Raising a lower bound with dressed operators: 6 electrons in 5 orbitals of oxaziridine with its C–O bond stretched to 1.80 Å

Oxaziridine (CH₃NO, SMILES C1NO1), with its C–O bond stretched from 1.38 to 1.80 Å. Bond lengths in Å: C–H4 1.08. We keep 6 electrons in 5 localized RHF/def2-SVP orbitals, and freeze the other 18. Filled in the mean field: 1 = σ(C–H4), 2 = p(C) + p(O), 3 = p(O). Empty: 4 = σ*(C–O), 5 = σ*(C–H4).

Let a_p and b_p remove an up and a down electron from orbital p, and E_pq = a_p†a_q + b_p†b_q. Then H = Σ h_pq E_pq + ½ Σ (pq|rs) (E_pq E_rs − δ_qr E_ps) is defined by these rounded integrals, with h_pq = h_qp and (pq|rs) = (qp|rs) = (rs|pq). Any others are set to zero. That can drop small repulsion integrals, apart from their mean field, which we add to h. With that and the rounding, this H is only a model of the active space. Energies are in millihartree.
h11 = −2559, h22 = −2870, h33 = −2952, h44 = −2347, h55 = −1610, h12 = −68, h13 = −22, h14 = −100, h15 = −144, h23 = −10, h24 = 257, h25 = −4, h34 = −4, h35 = 14, h45 = −54
(11|11) = 724, (11|22) = 298, (11|33) = 243, (11|44) = 446, (11|55) = 648, (22|22) = 602, (22|33) = 609, (22|44) = 476, (22|55) = 291, (33|33) = 787, (33|44) = 441, (33|55) = 239, (44|44) = 560, (44|55) = 433, (55|55) = 638
(12|12) = 9, (14|14) = 33, (15|15) = 152, (23|23) = 30, (24|24) = 124, (25|25) = 5, (34|34) = 14, (45|45) = 24
(11|13) = −7, (11|14) = 5, (11|15) = 14, (11|23) = 5, (11|24) = 94, (11|25) = 10, (11|35) = 4, (11|45) = 5, (22|12) = 11, (22|13) = 2, (22|14) = 26, (22|15) = 43, (22|24) = −118, (22|25) = −2, (22|34) = 2, (22|35) = −6, (22|45) = 15, (33|12) = 8, (33|13) = 2, (33|14) = 23, (33|15) = 25, (33|24) = −163, (33|25) = −6, (33|34) = 3, (33|35) = −10, (33|45) = 14, (44|12) = 10, (44|14) = 19, (44|15) = 101, (44|24) = 24, (44|25) = 4, (44|45) = 8, (55|13) = −6, (55|14) = 3, (55|15) = −8, (55|23) = 3, (55|24) = 89, (55|25) = 9, (55|35) = 5, (55|45) = 2
(12|14) = 16, (12|15) = 3, (12|24) = 2, (12|25) = 5, (12|45) = 11, (13|14) = 2, (13|15) = 2, (14|15) = 2, (14|24) = −2, (14|25) = 10, (14|45) = 24, (15|24) = 32, (15|25) = −3, (15|35) = −3, (15|45) = −4, (23|34) = −16, (23|45) = 2, (24|25) = 6, (24|35) = 4, (24|45) = −3, (25|45) = 10

E₀ is the lowest energy of this finite-basis H for 6 electrons with total spin 0. ⟨H⟩ is linear in the moments γ_pq = ⟨E_pq⟩ and Γ(pq|rs) = ⟨E_pq E_rs⟩ − δ_qr γ_ps, the spin-free one- and two-electron reduced density matrices (RDMs). As H is real, we can take the state to be real, with γ_pq = γ_qp and Γ(pq|rs) = Γ(rs|pq) = Γ(qp|sr). Minimizing ⟨H⟩ over all values of the moments that meet a chosen set of necessary conditions is a semidefinite program, and gives a lower bound (the variational 2-RDM method, or bootstrap).

Our operators are the excitations E_pq, the triplet excitations M_pq = √6 b_p†a_q, the singlet pairs S_pq = b_q a_p + b_p a_q, the triplet pairs T_pq = √6 a_q a_p, the hole pairs S† and T†, and c_p = √2 a_p and c†. The square roots only clear fractions. Averaging a state over all directions of its spin leaves γ and Γ unchanged, so we always do so, for trial states too. Then γ and Γ determine the averages of our operators' products, through ⟨a_p†a_q⟩ = γ_pq/2, ⟨a_p†b_r†b_s a_q⟩ = [2Γ(pq|rs) + Γ(ps|rq)]/6 and ⟨a_p†a_r†a_s a_q⟩ = [Γ(pq|rs) − Γ(ps|rq)]/6, and the same with a and b exchanged.

The N-representability conditions that we impose are:
- Sum rules, two for the number of electrons and one for the total spin: Σ γ_pp = 6, Σ_r Γ(pq|rr) = 5γ_pq and Σ_r Γ(pr|rq) = −γ_pq.
- The square O†O has ⟨O†O⟩ ≥ 0 for every real combination O of the operators in a chosen basis, so that their moment matrix ⟨A†B⟩ is positive semidefinite. It has a block for each type of operator, and the constant 1 counts as type E. Complete blocks give the P (S, T), Q (S†, T†) and G (E, M) conditions.

For a cubic operator O, the three-body terms cancel in the anticommutator {O†, O} = O†O + OO†, which we take as its square. So ⟨{O†, O}⟩ ≥ 0 is one more condition on the same moments (Erdahl). Cubic operators in the basis get blocks of their own, with entries ⟨{A†, B}⟩. The blocks Ec and Ma hold the products E_pq c_r (spin 1/2) and M_pq a_r (spin 3/2), and if complete they give the T2 condition. Sc and Ta hold S_pq c_r (spin 1/2) and T_pq a_r (spin 3/2), and give T1. Not all are independent, as S_pq c_r + S_qr c_p + S_rp c_q = 0.

This H is small enough to diagonalize, so we do that first. To make a trial state, we take the main kets of the exact lowest state, and optimize and round their amplitudes. This trial state, which we don't normalize, gives an upper bound. In its kets, pq creates the singlet pair a_p†b_q† + a_q†b_p†, and pp creates a_p†b_p†.
ψ = 1000|11 22 33⟩ − 148|11 33 44⟩ − 84|22 33 55⟩ + 44|11 24 33⟩ − 23|15 24 33⟩ − 19|22 33 44⟩ − 13|14 25 33⟩ + 13|33 44 55⟩ − 11|11 22 44⟩ + 9|15 33 44⟩ − 7|12 33 44⟩ − 5|15 22 33⟩ − 4|11 33 45⟩ − 4|12 33 55⟩ − 4|24 33 55⟩ − 3|11 22 34⟩ + 3|11 22 35⟩ − 3|11 24 35⟩ − 3|13 22 55⟩ − 3|14 22 33⟩
Its energy is U ≈ −10161.152, and its correlation energy, counted from its first ket, is 34. The orbitals hold 1.98, 1.95, 2.00, 0.05 and 0.02 electrons. By the gap we mean U minus the lower bound, and by a gain or loss a rise or fall of the lower bound. We also use E₀ to judge our progress and decide when to stop.

We start with every linear and quadratic operator in the basis. The bound is then −10162.703.

The solver's cost grows with the size of the moment matrix, so here we add dressed operators: fixed combinations of up to 5 terms, each of which takes only one row. To find candidates, we take the matrix that each cubic block would have if it were complete, as 1 − θ times its value at the minimizer plus θ times its value in ψ. We search it for small submatrices with a negative eigenvalue, and round the lowest eigenvectors of the most promising. There are three ways to use each: imposing only its own square, adding it to the basis as one operator, so that it can mix with the others in its block, and adding each of its terms separately. Each way includes the one before. At each step we try each candidate as one operator, and keep the one that gains most. Afterwards we compare the three ways for the winner and a random sample of the others. Choices are made before rounding, and ties or very near ties are broken arbitrarily. Gains, losses and computed bounds follow from the rounded gaps, so a very small gain or loss shows as zero. Moments, matrix entries, weights and other diagnostics are each rounded from unrounded values, so they can disagree in the last digits, or show as zero when small. Numbers are computed in floating point unless they are called proved. Proved bounds are rounded outwards, and the windows between them come from the printed numbers, as do percentages. By the minimizer we mean the optimal moments, taken near their analytic centre if they aren't unique.

The dual solution is a certificate: it writes ⟨H⟩ as the bound plus nonnegative terms, such as weighted squares. A term's slack is its value in ψ, so the slacks add up to the gap and show where the bound, or ψ, falls short. In a tight certificate, an operator's square can therefore have a large weight only if the operator nearly annihilates ψ. A certificate's split into squares isn't unique, so squares that we quote in different places can come from different splits.

Step 1. The gap is 1.551. We try 15 candidates, and show 6.
Terms with most slack, taking at most one from each block: the square of E55 + 0.98 E11 − 0.64 E12 − 1.85 + … with weight 73 has 0.53; the square of M11 − 0.42 M44 − 0.39 M24 + 0.28 M55 + … with weight 52 has 0.23; the square of T24† + 0.13 T15† − 0.06 T34† − 0.04 T12† + … with weight 176 has 0.13.
The minimizer has Γ(12|45) = −0.023 (−0.016 in ψ; coefficient 22 in ⟨H⟩, counting every term with this moment). For A = M11a5 and B = M21a4,
⟨{A†, A}⟩ = 3γ11 − 3Γ(11|11) − Γ(11|55) − 2Γ(15|51) = 0.0002
⟨{A†, B}⟩ = −2Γ(12|45) − Γ(15|42) = 0.031, ⟨{B†, B}⟩ = 3γ22 − 2Γ(11|22) + Γ(11|44) − Γ(12|21) − Γ(14|41) − 2Γ(22|44) − Γ(24|42) = 0.16
So O = A − 0.2B has ⟨{O†, O}⟩ = −0.0058, against 0.0022 in ψ.
θ | O | ⟨{O†, O}⟩ | in ψ | gain from its square | as one operator | as separate terms
0 | E45c1 − 0.7 E41c5 + 0.4 E21c1 | −0.010 | 0.0060 | 0.250 | 0.250 | 0.252
0.7 | E41c5 − E45c1 − 0.3 E21c1 + 0.04 E14c5 + 0.02 E15c4 | −0.018 | 0.0024 | 0.642 | 0.642 | 0.733
0 | M11a5 − 0.9 M22a5 − 0.6 M21a4 − 0.04 M24a5 + 0.04 M41a2 | −0.023 | 0.0053 | 0.453 | 0.453 | 0.518
0 | M11a5 − 0.2 M21a4 | −0.0058 | 0.0022 | 0.382 | 0.382 | 0.439
0.7 | M22a4 − 0.9 M11a4 − 0.6 M52a5 − 0.3 M12a5 − 0.01 M41a2 | −0.018 | 0.0018 | 0.335 | 0.335 | 0.540
0.7 | M11a5 − 0.1 M21a4 | −0.0044 | 0.00065 | 0.360 | 0.360 | 0.439
We keep E41c5 − E45c1 − 0.3 E21c1 + 0.04 E14c5 + 0.02 E15c4. To see why E41c5 and E14c5 go together, note that (E41c5)†|22 33 44⟩ = (E14c5)†|11 22 33⟩. These kets have amplitudes −19 and 1000 in ψ, so they cancel in the adjoint of E41c5 + 0.019 E14c5. Its square averages to 0.00070 in ψ, against 0.0021 for E41c5 alone.

Step 2. The gap is 0.909. We try 13 candidates, and show 4.
Terms with most slack: the square of E55 + 0.96 E11 + 0.79 E24 − 1.79 + … with weight 78 has 0.27; the square of E41c5 − E45c1 − 0.3 E21c1 + 0.04 E14c5 + … with weight 49 has 0.12; the square of T24† + 0.16 T15† − 0.08 T12† + 0.07 T14† + … with weight 99 has 0.08.
The minimizer has Γ(12|45) = −0.022 (−0.016 in ψ; coefficient 22 in ⟨H⟩). For A = M12a4, B = M11a5 and C = M21a4,
⟨{A†, A}⟩ = 3γ11 − 2Γ(11|22) − 2Γ(11|44) − Γ(12|21) − Γ(14|41) + Γ(22|44) − Γ(24|42) = 0.0012
⟨{A†, B}⟩ = Γ(12|54) − Γ(14|52) = −0.0003, ⟨{B†, B}⟩ = 3γ11 − 3Γ(11|11) − Γ(11|55) − 2Γ(15|51) = 0.006
⟨{A†, C}⟩ = −3Γ(12|12) = −0.020, ⟨{B†, C}⟩ = −2Γ(12|45) − Γ(15|42) = 0.030, ⟨{C†, C}⟩ = 3γ22 − 2Γ(11|22) + Γ(11|44) − Γ(12|21) − Γ(14|41) − 2Γ(22|44) − Γ(24|42) = 0.163
So O = A − 0.8B + 0.3C has ⟨{O†, O}⟩ = −0.0062, against 0.0028 in ψ.
θ | O | ⟨{O†, O}⟩ | in ψ | gain from its square | as one operator | as separate terms
0.7 | M22a4 − 0.6 M21a5 − 0.2 M12a5 | −0.0052 | 0.0010 | 0.201 | 0.201 | 0.258
0 | M12a4 − 0.8 M11a5 + 0.3 M21a4 | −0.0062 | 0.0028 | 0.138 | 0.138 | 0.221
0.7 | S44c2 + 0.3 S14c5 + 0.02 S11c2 + 0.01 S22c1 + 0.01 S33c2 | −0.0057 | 0.00027 | 0.156 | 0.156 | 0.171
0 | S11c5 − 0.6 S12c4 + 0.5 S14c2 − 0.3 S22c5 | −0.0082 | 0.0040 | 0.154 | 0.154 | 0.216
We keep M22a4 − 0.6 M21a5 − 0.2 M12a5. Since M21a5 takes an electron from the nearly empty σ*(C–H4), and its adjoint puts an electron into the nearly full σ(C–H4), both nearly annihilate ψ, and its square averages to only 0.0023 there.

Step 3. The gap is 0.708. We try 13 candidates, and show 4.
The minimizer has γ55 = 0.0170 (0.0159 in ψ) and Γ(14|14) = −0.054 (−0.037 in ψ; coefficient 33 in ⟨H⟩). For A = S11c5 and B = S44c5,
⟨{A†, A}⟩ = 8 − 8γ11 − 4γ55 + 4Γ(11|11) + 4Γ(11|55) = 0.0021
⟨{A†, B}⟩ = 4Γ(14|14) = −0.214, ⟨{B†, B}⟩ = 8 − 8γ44 − 4γ55 + 4Γ(44|44) + 4Γ(44|55) = 7.73
So O = A + 0.03B has ⟨{O†, O}⟩ = −0.0038, against 0.0013 in ψ.
θ | O | ⟨{O†, O}⟩ | in ψ | gain from its square | as one operator | as separate terms
0.7 | M21a5 + 0.15 M12a5 − 0.1 M44a5 + 0.01 M14a5 + 0.01 M51a2 | −0.0041 | 0.00031 | 0.101 | 0.106 | 0.200
0 | S11c5 + 0.03 S44c5 | −0.0038 | 0.0013 | 0.052 | 0.052 | 0.063
0 | S22c4 − 0.2 S11c4 − 0.02 S55c4 | −0.0036 | 0.0027 | 0.032 | 0.032 | 0.045
0.7 | S11c5 + 0.02 S44c5 | −0.0034 | 0.00034 | 0.056 | 0.056 | 0.063
We keep M21a5 + 0.15 M12a5 − 0.1 M44a5 + 0.01 M14a5 + 0.01 M51a2.

Step 4. The gap is 0.602. We try 14 candidates, and show 5.
Terms with most slack: the square of E24 − 0.76 E15 + 0.7 E55 − 1.36 + … with weight 132 has 0.19; the square of M22a4 − 0.9 M21a5 − 0.25 M12a5 + 0.03 M44a5 + … with weight 73 has 0.07; the square of T24† + 0.57 T15† + 0.1 T34† − 0.09 T23† + … with weight 115 has 0.06.
The minimizer has Γ(12|41) = −0.077 (−0.073 in ψ; coefficient 32 in ⟨H⟩). For A = M22a4, B = M54a5 and C = M11a2,
⟨{A†, A}⟩ = 3γ22 − 3Γ(22|22) − Γ(22|44) − 2Γ(24|42) = 0.0029
⟨{A†, B}⟩ = Γ(22|55) + 2Γ(25|52) = −0.0028, ⟨{B†, B}⟩ = 3γ55 − Γ(44|55) − 2Γ(45|54) − 3Γ(55|55) = 0.0010
⟨{A†, C}⟩ = Γ(11|24) + 2Γ(12|41) = −0.0030, ⟨{B†, C}⟩ = 0, ⟨{C†, C}⟩ = 3γ11 − 3Γ(11|11) − Γ(11|22) − 2Γ(12|21) = 0.001
So O = A + 0.9B + 0.8C has ⟨{O†, O}⟩ = −0.0055, against 0.00090 in ψ.
θ | O | ⟨{O†, O}⟩ | in ψ | gain from its square | as one operator | as separate terms
0 | M11a2 + 0.7 M22a4 − 0.6 M12a4 + 0.6 M42a4 − 0.03 M41a2 | −0.0073 | 0.00081 | 0.026 | 0.035 | 0.168
0 | M22a4 + 0.9 M54a5 + 0.8 M11a2 | −0.0055 | 0.00090 | 0.010 | 0.017 | 0.045
0.7 | M11a2 − 0.7 M12a4 + 0.7 M42a4 + 0.6 M22a4 − 0.03 M41a2 | −0.0076 | 0.00055 | 0.026 | 0.035 | 0.168
0 | M11a2 + 0.8 M22a4 + 0.6 M42a4 + 0.4 M21a2 | −0.0064 | 0.00087 | 0.018 | 0.030 | 0.138
0 | S25c1 − 0.5 S14c5 + 0.4 S15c4 | −0.0024 | 0.00067 | 0.009 | 0.009 | 0.010
We keep M11a2 − 0.7 M12a4 + 0.7 M42a4 + 0.6 M22a4 − 0.03 M41a2. Note that M12a4|22 33 44⟩ = M41a2|11 22 33⟩. These kets have amplitudes −19 and 1000 in ψ, so they cancel in M12a4 + 0.019 M41a2. Its square averages to 0.000093 in ψ, against 0.0022 for M12a4 alone.

Step 5. The gap is 0.567. We try 12 candidates, and show 6.
The minimizer has γ24 = 0.076 (0.073 in ψ; coefficient 514 in ⟨H⟩) and γ44 = 0.0512 (0.0495 in ψ). For A = S45c1, B = S15c2 and C = S55c2,
⟨{A†, A}⟩ = 4 − 2γ11 − 2γ44 − 2γ55 + Γ(11|44) + Γ(11|55) + 2Γ(44|55) + 2Γ(45|54) = 0.0059
⟨{A†, B}⟩ = γ24 + Γ(12|41) − Γ(24|55) − Γ(25|54) = −0.0004, ⟨{B†, B}⟩ = 4 − 2γ11 − 2γ22 − 2γ55 + Γ(11|22) + 2Γ(11|55) + 2Γ(15|51) + Γ(22|55) = 0.006
⟨{A†, C}⟩ = 2Γ(12|45) = −0.038, ⟨{B†, C}⟩ = −4γ15 + 2Γ(15|22) + 4Γ(15|55) = 0.024, ⟨{C†, C}⟩ = 8 − 4γ22 − 8γ55 + 4Γ(22|55) + 4Γ(55|55) = 0.24
So O = A − 0.6B + 0.2C has ⟨{O†, O}⟩ = −0.0028, against 0.00087 in ψ.
θ | O | ⟨{O†, O}⟩ | in ψ | gain from its square | as one operator | as separate terms
0 | E12c4 + 0.3 E54c4 + 0.05 E14c4 − 0.02 E41c2 − 0.02 E42c1 | −0.00064 | 0.0013 | 0.003 | 0.004 | 0.006
0.7 | M54a5 + 0.8 M42a4 − 0.8 M52a5 − 0.3 M51a4 + 0.01 M14a5 | −0.0075 | 0.0013 | 0.024 | 0.038 | 0.115
0 | M51a5 − 0.14 M42a5 | −0.0010 | 0.00065 | 0.016 | 0.017 | 0.024
0 | S45c1 − 0.7 S15c2 − 0.5 S15c4 + 0.5 S44c2 + 0.3 S55c2 | −0.0072 | 0.0028 | 0.023 | 0.023 | 0.041
0 | S45c1 − 0.6 S15c2 + 0.2 S55c2 | −0.0028 | 0.00087 | 0.024 | 0.024 | 0.024
0.7 | S11c5 − 0.5 S14c5 − 0.1 S25c1 + 0.02 S44c5 | −0.0019 | 0.00026 | 0.009 | 0.009 | 0.016
We keep M54a5 + 0.8 M42a4 − 0.8 M52a5 − 0.3 M51a4 + 0.01 M14a5.

Step 6. The gap is 0.529. We try 12 candidates, and show 5.
The minimizer has Γ(11|14) = −0.020 (−0.005 in ψ; coefficient 10 in ⟨H⟩). For A = M12a4, B = M22a4 and C = M11a2,
⟨{A†, A}⟩ = 3γ11 − 2Γ(11|22) − 2Γ(11|44) − Γ(12|21) − Γ(14|41) + Γ(22|44) − Γ(24|42) = 0.0010
⟨{A†, B}⟩ = 3γ12 − 3Γ(12|22) − 2Γ(12|44) − Γ(14|42) = −0.0025, ⟨{B†, B}⟩ = 3γ22 − 3Γ(22|22) − Γ(22|44) − 2Γ(24|42) = 0.0024
⟨{A†, C}⟩ = 3Γ(11|14) + Γ(12|24) − Γ(14|22) = −0.0020, ⟨{B†, C}⟩ = Γ(11|24) + 2Γ(12|41) = −0.0015, ⟨{C†, C}⟩ = 3γ11 − 3Γ(11|11) − Γ(11|22) − 2Γ(12|21) = 0.002
So O = A + 0.8B + 0.7C has ⟨{O†, O}⟩ = −0.0050, against 0.0017 in ψ.
θ | O | ⟨{O†, O}⟩ | in ψ | gain from its square | as one operator | as separate terms
0.7 | M22a4 + 0.7 M54a5 + 0.5 M12a4 − 0.05 M12a5 − 0.03 M51a4 | −0.0033 | 0.00035 | 0.045 | 0.077 | 0.136
0 | M12a4 + 0.8 M22a4 + 0.7 M11a2 | −0.0050 | 0.0017 | 0.034 | 0.053 | 0.116
0 | S25c1 − 0.7 S11c5 + 0.4 S15c4 | −0.0033 | 0.0013 | 0.035 | 0.035 | 0.042
0.7 | S25c1 − 0.3 S11c5 − 0.2 S45c1 | −0.0015 | 0.00025 | 0.033 | 0.033 | 0.033
0 | S25c1 − 0.6 S11c5 | −0.0015 | 0.00092 | 0.018 | 0.018 | 0.020
We keep M22a4 + 0.7 M54a5 + 0.5 M12a4 − 0.05 M12a5 − 0.03 M51a4. Since M12a4 puts an electron into the nearly full σ(C–H4), and its adjoint puts an electron into the nearly full p(C) + p(O), both nearly annihilate ψ, and its square averages to only 0.0022 there.

Step 7. The gap is 0.452. We try 13 candidates, and show 5.
Slack in each block or other part of the certificate, leaving out any that rounds to zero: E 0.209, M 0.017, S 0.024, S† 0.057, T† 0.053, Ec 0.001, Ma 0.091.
The minimizer has γ24 = 0.0751 (0.0726 in ψ; coefficient 514 in ⟨H⟩) and γ44 = 0.0507 (0.0495 in ψ). For A = S15c4, B = S15c2 and C = S55c2,
⟨{A†, A}⟩ = 4 − 2γ11 − 2γ44 − 2γ55 + Γ(11|44) + 2Γ(11|55) + 2Γ(15|51) + Γ(44|55) = 0.00550
⟨{A†, B}⟩ = −2γ24 + Γ(11|24) + Γ(24|55) = −0.00014, ⟨{B†, B}⟩ = 4 − 2γ11 − 2γ22 − 2γ55 + Γ(11|22) + 2Γ(11|55) + 2Γ(15|51) + Γ(22|55) = 0.0056
⟨{A†, C}⟩ = 2Γ(15|42) = 0.0291, ⟨{B†, C}⟩ = −4γ15 + 2Γ(15|22) + 4Γ(15|55) = 0.0236, ⟨{C†, C}⟩ = 8 − 4γ22 − 8γ55 + 4Γ(22|55) + 4Γ(55|55) = 0.244
So O = A + 0.8B − 0.2C has ⟨{O†, O}⟩ = −0.00057, against 0.00076 in ψ.
θ | O | ⟨{O†, O}⟩ | in ψ | gain from its square | as one operator | as separate terms
0 | M22a5 + 0.8 M21a2 − 0.6 M11a5 + 0.4 M21a4 + 0.04 M24a5 | −0.0052 | 0.0016 | 0.027 | 0.046 | 0.104
0.7 | M22a5 + 0.6 M21a2 + 0.3 M21a4 + 0.3 M21a5 + 0.04 M24a5 | −0.0032 | 0.00044 | 0.031 | 0.060 | 0.125
0 | M22a4 − 0.9 M21a5 − 0.15 M12a5 | −0.00086 | 0.00089 | 0.007 | 0.039 | 0.050
0 | S25c4 + 0.9 S12c4 − 0.8 S24c1 + 0.4 S22c5 + 0.06 S22c1 | −0.0042 | 0.0038 | 0.012 | 0.012 | 0.016
0 | S15c4 + 0.8 S15c2 − 0.2 S55c2 | −0.00057 | 0.00076 | 0.011 | 0.011 | 0.012
We keep M22a5 + 0.6 M21a2 + 0.3 M21a4 + 0.3 M21a5 + 0.04 M24a5. Note that (M22a5)†|11 24 33⟩ = −(M24a5)†|11 22 33⟩. These kets have amplitudes 44 and 1000 in ψ, so they cancel in the adjoint of M22a5 + 0.044 M24a5. Its square averages to 0.0065 in ψ, against 0.018 for M22a5 alone.

Step 8. The gap is 0.392. We try 10 candidates, and show 4.
Terms with most slack: the square of E24 − 0.63 E15 + 0.59 E55 − 1.33 + … with weight 102 has 0.10; the square of T24† + 0.51 T15† − 0.27 T23† + 0.24 T34† + … with weight 84 has 0.042; the square of M21a5 − 0.38 M42a4 − 0.33 M22a4 − 0.32 M54a5 + … with weight 104 has 0.036.
The minimizer has Γ(12|54) = −0.0006 (−0.0012 in ψ; coefficient 22 in ⟨H⟩) and Γ(11|44) = 0.0967 (0.0948 in ψ). For A = M11a4, B = M21a5, C = M12a5 and D = M51a4,
⟨{A†, A}⟩ = 3γ11 − 3Γ(11|11) − Γ(11|44) − 2Γ(14|41) = 0.00737
⟨{A†, B}⟩ = −2Γ(12|54) − Γ(14|52) = 0.00121, ⟨{B†, B}⟩ = 3γ22 − 2Γ(11|22) + Γ(11|55) − Γ(12|21) − Γ(15|51) − 2Γ(22|55) − Γ(25|52) = 0.0012
⟨{A†, C}⟩ = Γ(12|45) − Γ(15|42) = −0.0309, ⟨{B†, C}⟩ = −3Γ(12|12) = −0.0114, ⟨{C†, C}⟩ = 3γ11 − 2Γ(11|22) − 2Γ(11|55) − Γ(12|21) − Γ(15|51) + Γ(22|55) − Γ(25|52) = 0.182
⟨{A†, D}⟩ = 3γ15 − 3Γ(11|15) − Γ(14|45) − 2Γ(15|44) = 0.0198, ⟨{B†, D}⟩ = −3Γ(25|45) = 0.0003, ⟨{C†, D}⟩ = 0, ⟨{D†, D}⟩ = 3γ55 + Γ(11|44) − 2Γ(11|55) − Γ(14|41) − Γ(15|51) − 2Γ(44|55) − Γ(45|54) = 0.182
So O = A + 0.8B + 0.2C − 0.1D has ⟨{O†, O}⟩ = −0.00084, against 0.0011 in ψ.
θ | O | ⟨{O†, O}⟩ | in ψ | gain from its square | as one operator | as separate terms
0 | M41a5 + 0.3 M44a5 − 0.05 M42a5 − 0.01 M14a5 | −0.0010 | 0.00068 | 0.013 | 0.032 | 0.060
0 | M41a5 + 0.1 M44a5 − 0.01 M14a5 | −0.00069 | 0.00076 | 0.010 | 0.033 | 0.056
0 | M41a5 − 0.015 M14a5 | −0.00051 | 0.00063 | 0.005 | 0.028 | 0.043
0 | M11a4 + 0.8 M21a5 + 0.2 M12a5 − 0.1 M51a4 | −0.00084 | 0.0011 | 0.004 | 0.027 | 0.059
We keep M41a5 + 0.1 M44a5 − 0.01 M14a5. Note that (M41a5)†|22 33 44⟩ = −(M14a5)†|11 22 33⟩. These kets have amplitudes −19 and 1000 in ψ, so they cancel in the adjoint of M41a5 − 0.019 M14a5. Its square averages to 0.00054 in ψ, against 0.0026 for M41a5 alone.

Step 9. The gap is 0.359. We try 11 candidates, and show 6.
The minimizer has γ24 = 0.0744 (0.0726 in ψ; coefficient 514 in ⟨H⟩) and Γ(44|55) = 0.0040 (0.0026 in ψ). For A = M54a5, B = M22a4, C = M42a4 and D = M52a4,
⟨{A†, A}⟩ = 3γ55 − Γ(44|55) − 2Γ(45|54) − 3Γ(55|55) = 0.00212
⟨{A†, B}⟩ = Γ(22|55) + 2Γ(25|52) = −0.00182, ⟨{B†, B}⟩ = 3γ22 − 3Γ(22|22) − Γ(22|44) − 2Γ(24|42) = 0.0024
⟨{A†, C}⟩ = Γ(24|55) + 2Γ(25|54) = 0.00138, ⟨{B†, C}⟩ = 3γ24 − 3Γ(22|24) − 3Γ(24|44) = 0.00061, ⟨{C†, C}⟩ = 3γ44 − Γ(22|44) − 2Γ(24|42) − 3Γ(44|44) = 0.0027
⟨{A†, D}⟩ = Γ(24|45) − Γ(25|44) + 3Γ(25|55) = 0.00145, ⟨{B†, D}⟩ = 3γ25 − 3Γ(22|25) − Γ(24|45) − 2Γ(25|44) = −0.0003, ⟨{C†, D}⟩ = 3γ45 − 2Γ(22|45) − Γ(24|52) − 3Γ(44|45) = 0.0005, ⟨{D†, D}⟩ = 3γ55 + Γ(22|44) − 2Γ(22|55) − Γ(24|42) − Γ(25|52) − 2Γ(44|55) − Γ(45|54) = 0.0018
So O = A + 0.7B − 0.5C − 0.4D has ⟨{O†, O}⟩ = −0.00089, against 0.00072 in ψ.
θ | O | ⟨{O†, O}⟩ | in ψ | gain from its square | as one operator | as separate terms
0 | M52a4 − 0.5 M54a5 + 0.4 M44a5 + 0.2 M42a5 − 0.05 M24a5 | −0.0013 | 0.0014 | 0.004 | 0.018 | 0.076
0.7 | M41a5 − 0.06 M42a5 + 0.03 M21a3 − 0.018 M14a5 + 0.016 M24a5 | −0.00048 | 0.00011 | 0.011 | 0.018 | 0.064
0 | M54a5 + 0.6 M22a4 − 0.5 M42a4 − 0.5 M52a4 − 0.3 M51a5 | −0.0011 | 0.00066 | 0.004 | 0.012 | 0.078
0 | M54a5 + 0.7 M22a4 − 0.5 M42a4 − 0.4 M52a4 | −0.00089 | 0.00072 | 0.003 | 0.009 | 0.056
0.7 | S14c5 − 0.2 S15c2 + 0.1 S24c5 − 0.08 S55c1 + 0.003 S12c3 | −0.00019 | 0.000031 | 0.000 | 0.000 | 0.001
0.7 | S14c5 − 0.2 S15c2 + 0.1 S24c5 + 0.003 S12c3 | −0.00020 | 0.000054 | 0.001 | 0.001 | 0.001
We keep M52a4 − 0.5 M54a5 + 0.4 M44a5 + 0.2 M42a5 − 0.05 M24a5.

Step 10. The gap is 0.341. We try 7 candidates, and show 5.
The minimizer has γ24 = 0.0744 (0.0726 in ψ; coefficient 514 in ⟨H⟩). For A = M22a4, B = M11a4 and C = M42a4,
⟨{A†, A}⟩ = 3γ22 − 3Γ(22|22) − Γ(22|44) − 2Γ(24|42) = 0.00236
⟨{A†, B}⟩ = −Γ(11|22) − 2Γ(12|21) = −0.00407, ⟨{B†, B}⟩ = 3γ11 − 3Γ(11|11) − Γ(11|44) − 2Γ(14|41) = 0.0076
⟨{A†, C}⟩ = 3γ24 − 3Γ(22|24) − 3Γ(24|44) = 0.00057, ⟨{B†, C}⟩ = −Γ(11|24) − 2Γ(12|41) = 0.00093, ⟨{C†, C}⟩ = 3γ44 − Γ(22|44) − 2Γ(24|42) − 3Γ(44|44) = 0.0024
So O = A + 0.6B − 0.4C has ⟨{O†, O}⟩ = −0.00031, against 0.00011 in ψ.
θ | O | ⟨{O†, O}⟩ | in ψ | gain from its square | as one operator | as separate terms
0 | M21a5 − 0.5 M11a4 − 0.25 M41a4 − 0.08 M42a5 + 0.01 M51a2 | −0.00039 | 0.00082 | 0.003 | 0.028 | 0.061
0 | M22a4 + 0.6 M11a4 − 0.4 M42a4 | −0.00031 | 0.00011 | 0.004 | 0.011 | 0.042
0 | M11a5 − M12a4 − 0.3 M11a2 + 0.2 M11a4 − 0.17 M21a4 | −0.00068 | 0.00049 | 0.003 | 0.008 | 0.052
0 | S11c5 + 0.7 S24c5 − 0.1 S44c1 + 0.046 S44c5 − 0.04 S11c4 | −0.00060 | 0.00084 | 0.003 | 0.003 | 0.003
0 | S25c1 − 0.3 S55c1 − 0.2 S45c1 − 0.01 S23c1 | −0.00024 | 0.00065 | 0.002 | 0.002 | 0.003
We keep M21a5 − 0.5 M11a4 − 0.25 M41a4 − 0.08 M42a5 + 0.01 M51a2.

Step 11. The gap is 0.313. We try 8 candidates, and show 5.
Slack by part: E 0.125, M 0.015, S 0.010, S† 0.032, T† 0.047, Ma 0.084.
The minimizer has γ24 = 0.0742 (0.0726 in ψ; coefficient 514 in ⟨H⟩). For A = M54a5, B = M22a4 and C = M42a4,
⟨{A†, A}⟩ = 3γ55 − Γ(44|55) − 2Γ(45|54) − 3Γ(55|55) = 0.00221
⟨{A†, B}⟩ = Γ(22|55) + 2Γ(25|52) = −0.00193, ⟨{B†, B}⟩ = 3γ22 − 3Γ(22|22) − Γ(22|44) − 2Γ(24|42) = 0.00250
⟨{A†, C}⟩ = Γ(24|55) + 2Γ(25|54) = 0.00138, ⟨{B†, C}⟩ = 3γ24 − 3Γ(22|24) − 3Γ(24|44) = 0.00061, ⟨{C†, C}⟩ = 3γ44 − Γ(22|44) − 2Γ(24|42) − 3Γ(44|44) = 0.0029
So O = A + 0.8B − 0.6C has ⟨{O†, O}⟩ = −0.00048, against 0.00041 in ψ.
θ | O | ⟨{O†, O}⟩ | in ψ | gain from its square | as one operator | as separate terms
0 | M54a5 + 0.8 M22a4 − 0.6 M42a4 | −0.00048 | 0.00041 | 0.002 | 0.011 | 0.031
0.7 | M12a4 − 0.8 M22a4 − 0.3 M54a5 + 0.08 M12a5 + 0.024 M41a2 | −0.00062 | 0.00016 | 0.002 | 0.017 | 0.044
0 | M21a5 + 0.9 M11a4 + 0.6 M52a5 + 0.3 M12a5 − 0.3 M44a5 | −0.00078 | 0.00093 | 0.004 | 0.023 | 0.046
0 | S11c5 − 0.7 S12c5 + 0.4 S45c1 − 0.16 S11c4 + 0.02 S44c5 | −0.0010 | 0.00092 | 0.005 | 0.005 | 0.008
0 | S25c1 + 0.3 S14c2 − 0.2 S44c2 − 0.2 S45c1 + 0.2 S45c2 | −0.00013 | 0.00036 | 0.001 | 0.001 | 0.001
We keep M21a5 + 0.9 M11a4 + 0.6 M52a5 + 0.3 M12a5 − 0.3 M44a5.

Step 12. The gap is 0.290. We try 9 candidates, and show 5.
The minimizer has γ24 = 0.0761 (0.0726 in ψ; coefficient 514 in ⟨H⟩) and γ25 = 0.005 (−0.001 in ψ; coefficient −8 in ⟨H⟩). For A = M54a5, B = M22a4, C = M42a4 and D = M52a4,
⟨{A†, A}⟩ = 3γ55 − Γ(44|55) − 2Γ(45|54) − 3Γ(55|55) = 0.00211
⟨{A†, B}⟩ = Γ(22|55) + 2Γ(25|52) = −0.00179, ⟨{B†, B}⟩ = 3γ22 − 3Γ(22|22) − Γ(22|44) − 2Γ(24|42) = 0.00251
⟨{A†, C}⟩ = Γ(24|55) + 2Γ(25|54) = 0.00140, ⟨{B†, C}⟩ = 3γ24 − 3Γ(22|24) − 3Γ(24|44) = 0.00045, ⟨{C†, C}⟩ = 3γ44 − Γ(22|44) − 2Γ(24|42) − 3Γ(44|44) = 0.0026
⟨{A†, D}⟩ = Γ(24|45) − Γ(25|44) + 3Γ(25|55) = 0.00090, ⟨{B†, D}⟩ = 3γ25 − 3Γ(22|25) − Γ(24|45) − 2Γ(25|44) = −0.00002, ⟨{C†, D}⟩ = 3γ45 − 2Γ(22|45) − Γ(24|52) − 3Γ(44|45) = 0.0001, ⟨{D†, D}⟩ = 3γ55 + Γ(22|44) − 2Γ(22|55) − Γ(24|42) − Γ(25|52) − 2Γ(44|55) − Γ(45|54) = 0.0027
So O = A + 0.7B − 0.6C − 0.3D has ⟨{O†, O}⟩ = −0.00054, against 0.00056 in ψ.
θ | O | ⟨{O†, O}⟩ | in ψ | gain from its square | as one operator | as separate terms
0 | M21a2 − 0.6 M32a4 − 0.2 M22a3 − 0.1 M42a5 + 0.05 M41a2 | −0.0010 | 0.0010 | 0.000 | 0.001 | 0.025
0.7 | M13a5 − 0.8 M32a4 + 0.6 M33a4 + 0.084 M51a3 + 0.02 M42a3 | −0.0011 | 0.00019 | 0.002 | 0.005 | 0.012
0 | M54a5 + 0.7 M22a4 − 0.6 M42a4 − 0.4 M52a4 − 0.05 M42a5 | −0.0010 | 0.00060 | 0.005 | 0.035 | 0.061
0 | M54a5 + 0.7 M22a4 − 0.6 M42a4 − 0.3 M52a4 | −0.00054 | 0.00056 | 0.002 | 0.020 | 0.044
0 | M22a4 − 0.7 M21a5 + 0.5 M54a5 − 0.3 M52a4 − 0.13 M12a5 | −0.00026 | 0.00064 | 0.002 | 0.038 | 0.046
We keep M22a4 − 0.7 M21a5 + 0.5 M54a5 − 0.3 M52a4 − 0.13 M12a5.

Step 13. The gap is 0.252. We try 7 candidates, and show 5.
θ | O | ⟨{O†, O}⟩ | in ψ | gain from its square | as one operator | as separate terms
0 | M44a5 − 0.5 M51a5 − 0.3 M11a5 − 0.05 M21a4 − 0.04 M24a5 | −0.00088 | 0.00043 | 0.005 | 0.012 | 0.038
0 | M54a5 + 0.6 M51a5 − 0.1 M51a4 + 0.07 M12a5 − 0.07 M42a5 | −0.00038 | 0.00037 | 0.002 | 0.007 | 0.022
0 | S14c2 + 0.9 S11c5 + 0.8 S55c1 − 0.17 S44c1 − 0.1 S22c5 | −0.00048 | 0.0016 | 0.001 | 0.001 | 0.001
0 | S11c5 + 0.8 S45c2 + 0.7 S14c2 + 0.6 S55c1 + 0.3 S13c5 | −0.00064 | 0.0010 | 0.001 | 0.001 | 0.001
0 | S11c5 + 0.4 S55c1 − 0.3 S15c3 − 0.3 S24c5 + 0.07 S55c3 | −0.00028 | 0.00091 | 0.001 | 0.001 | 0.001
We keep M44a5 − 0.5 M51a5 − 0.3 M11a5 − 0.05 M21a4 − 0.04 M24a5. Note that (M44a5)†|11 24 33⟩ = (M24a5)†|11 22 33⟩. These kets have amplitudes 44 and 1000 in ψ, so they cancel in the adjoint of M44a5 − 0.044 M24a5. Its square averages to 0.0014 in ψ, against 0.013 for M44a5 alone.

Step 14. The gap is 0.240. We try 5 candidates, and show 4.
Terms with most slack: the square of E15 + 0.26 E24 + 0.15 E44 − 0.2 + … with weight 359 has 0.05; the square of M22a4 − 0.47 M21a5 − 0.25 M11a4 − 0.22 M41a5 + … with weight 89 has 0.025.
θ | O | ⟨{O†, O}⟩ | in ψ | gain from its square | as one operator | as separate terms
0 | S11c5 + S55c1 − 0.2 S44c1 − 0.03 S22c1 + 0.02 S44c5 | −0.00054 | 0.00078 | 0.002 | 0.002 | 0.002
0 | S15c4 + 0.9 S15c2 − 0.5 S11c5 − 0.2 S45c2 − 0.2 S55c2 | −0.00035 | 0.00069 | 0.001 | 0.001 | 0.002
0 | S15c4 + 0.9 S15c2 − 0.4 S11c5 − 0.2 S55c2 | −0.00015 | 0.00070 | 0.000 | 0.000 | 0.001
0 | S11c5 + 0.9 S14c5 + 0.4 S12c5 − 0.3 S15c3 − 0.08 S22c5 | −0.00020 | 0.00074 | 0.000 | 0.000 | 0.000
We keep S11c5 + S55c1 − 0.2 S44c1 − 0.03 S22c1 + 0.02 S44c5.

Step 15. The gap is 0.238. We try 5 candidates, and show 4.
θ | O | ⟨{O†, O}⟩ | in ψ | gain from its square | as one operator | as separate terms
0 | M11a2 + 0.8 M12a4 + 0.5 M11a4 − 0.3 M21a2 + 0.18 M12a5 | −0.00033 | 0.00051 | 0.000 | 0.003 | 0.032
0 | S15c4 + 0.9 S15c2 − 0.5 S11c5 − 0.2 S45c2 − 0.2 S55c2 | −0.00026 | 0.00069 | 0.001 | 0.003 | 0.004
0 | S15c4 + 0.9 S15c2 − 0.4 S11c5 − 0.2 S55c2 | −0.00011 | 0.00070 | 0.000 | 0.003 | 0.003
0 | S11c5 + 0.7 S25c4 + 0.5 S13c5 + 0.1 S55c3 − 0.02 S11c4 | −0.00023 | 0.00054 | 0.000 | 0.001 | 0.001
We keep M11a2 + 0.8 M12a4 + 0.5 M11a4 − 0.3 M21a2 + 0.18 M12a5.

Step 16. The gap is 0.235. We try 7 candidates, and show 5.
θ | O | ⟨{O†, O}⟩ | in ψ | gain from its square | as one operator | as separate terms
0 | M21a2 − 0.5 M32a4 − 0.2 M22a3 − 0.08 M42a5 + 0.05 M41a2 | −0.00044 | 0.00086 | 0.000 | 0.007 | 0.034
0 | S14c5 + 0.3 S11c5 − 0.25 S15c2 + 0.2 S13c5 + 0.2 S34c5 | −0.000062 | 0.00022 | 0.000 | 0.000 | 0.001
0 | S11c5 + 0.7 S25c4 − 0.6 S15c3 − 0.4 S35c1 + 0.1 S55c3 | −0.00033 | 0.00071 | 0.000 | 0.002 | 0.007
0 | S11c5 + 0.7 S25c4 + 0.6 S13c5 + 0.1 S55c3 − 0.02 S11c4 | −0.00036 | 0.00064 | 0.000 | 0.001 | 0.001
0 | S11c5 + 0.7 S25c4 − 0.4 S15c3 + 0.1 S55c3 | −0.00010 | 0.00060 | 0.000 | 0.005 | 0.006
We keep M21a2 − 0.5 M32a4 − 0.2 M22a3 − 0.08 M42a5 + 0.05 M41a2.

Step 17. The gap is 0.228. We try 3 candidates.
θ | O | ⟨{O†, O}⟩ | in ψ | gain from its square | as one operator | as separate terms
0 | M21a2 − 0.5 M51a5 + 0.2 M31a5 + 0.1 M41a4 + 0.04 M41a2 | −0.00015 | 0.00037 | 0.001 | 0.007 | 0.029
0 | S55c3 + 0.9 S25c4 + 0.085 S11c3 − 0.02 S44c5 − 0.01 S12c3 | −0.00038 | 0.0010 | 0.001 | 0.003 | 0.003
0 | S15c4 + 0.9 S15c2 − 0.9 S25c1 − 0.23 S55c2 + 0.1 S25c4 | −0.00010 | 0.00072 | 0.001 | 0.003 | 0.004
We keep M21a2 − 0.5 M51a5 + 0.2 M31a5 + 0.1 M41a4 + 0.04 M41a2.

Step 18. The gap is 0.221. We try 1 candidate.
θ | O | ⟨{O†, O}⟩ | in ψ | gain from its square | as one operator | as separate terms
0.7 | M13a5 − 0.8 M32a4 + 0.6 M33a4 + 0.084 M51a3 + 0.02 M42a3 | −0.00077 | 0.00019 | 0.002 | 0.006 | 0.024
We keep M13a5 − 0.8 M32a4 + 0.6 M33a4 + 0.084 M51a3 + 0.02 M42a3.

With 18 dressed operators, the bound is −10161.367 and the gap is 0.215. We stop here to keep the program small. The operators' squares alone would leave a gap of 0.481, and their separate terms (41 operators) would leave 0.130.
For comparison, a greedy search with up to 18 plain operators picks these, with the gap after each: M12a5, M21a5 and M22a4 → 0.730; M51a2 → 0.598; M14a5 → 0.535; M41a2 → 0.485; M44a5 → 0.440; M41a5 → 0.376; M11a5 → 0.329; M51a5 → 0.310; M42a5 → 0.295; M21a2 → 0.278; M11a4 → 0.253; M23a5 → 0.238; M42a4 → 0.223; M51a4 → 0.208; M24a5 → 0.192; M11a2 → 0.178.

Completing every cubic block would leave a gap of 0.031.

The sum-of-squares certificate for the conditions that we chose, rounded to rational numbers and verified in exact arithmetic, proves E₀ ≥ −10161.368. These are some of its main squares:
weight | operator | slack
375 | E15 + 0.15 E24 + 0.13 E44 − 0.23 + … | 0.040
153 | S22† − 0.31 S24† + 0.23 S11† + 0.14 S44† + … | 0.012
94 | S55 + 0.09 S11 + 0.06 S44 + … | 0.006
73 | S11† + 0.16 S12† − 0.08 S34† + 0.08 S55† + … | 0.004
59 | E24 − 0.32 E31 + 0.27 E44 − 0.84 + … | 0.032
38 | M15 + 0.4 M24 + 0.19 M22 + 0.16 M11 + … | 0.004

With the trial state, we have proved −10161.368 ≤ E₀ ≤ −10161.152, a window of 0.216, or 0.64% of ψ's correlation energy. Our earlier diagonalization gave E₀ ≈ −10161.183, so the lower bound is off by 0.185 and the upper by 0.031.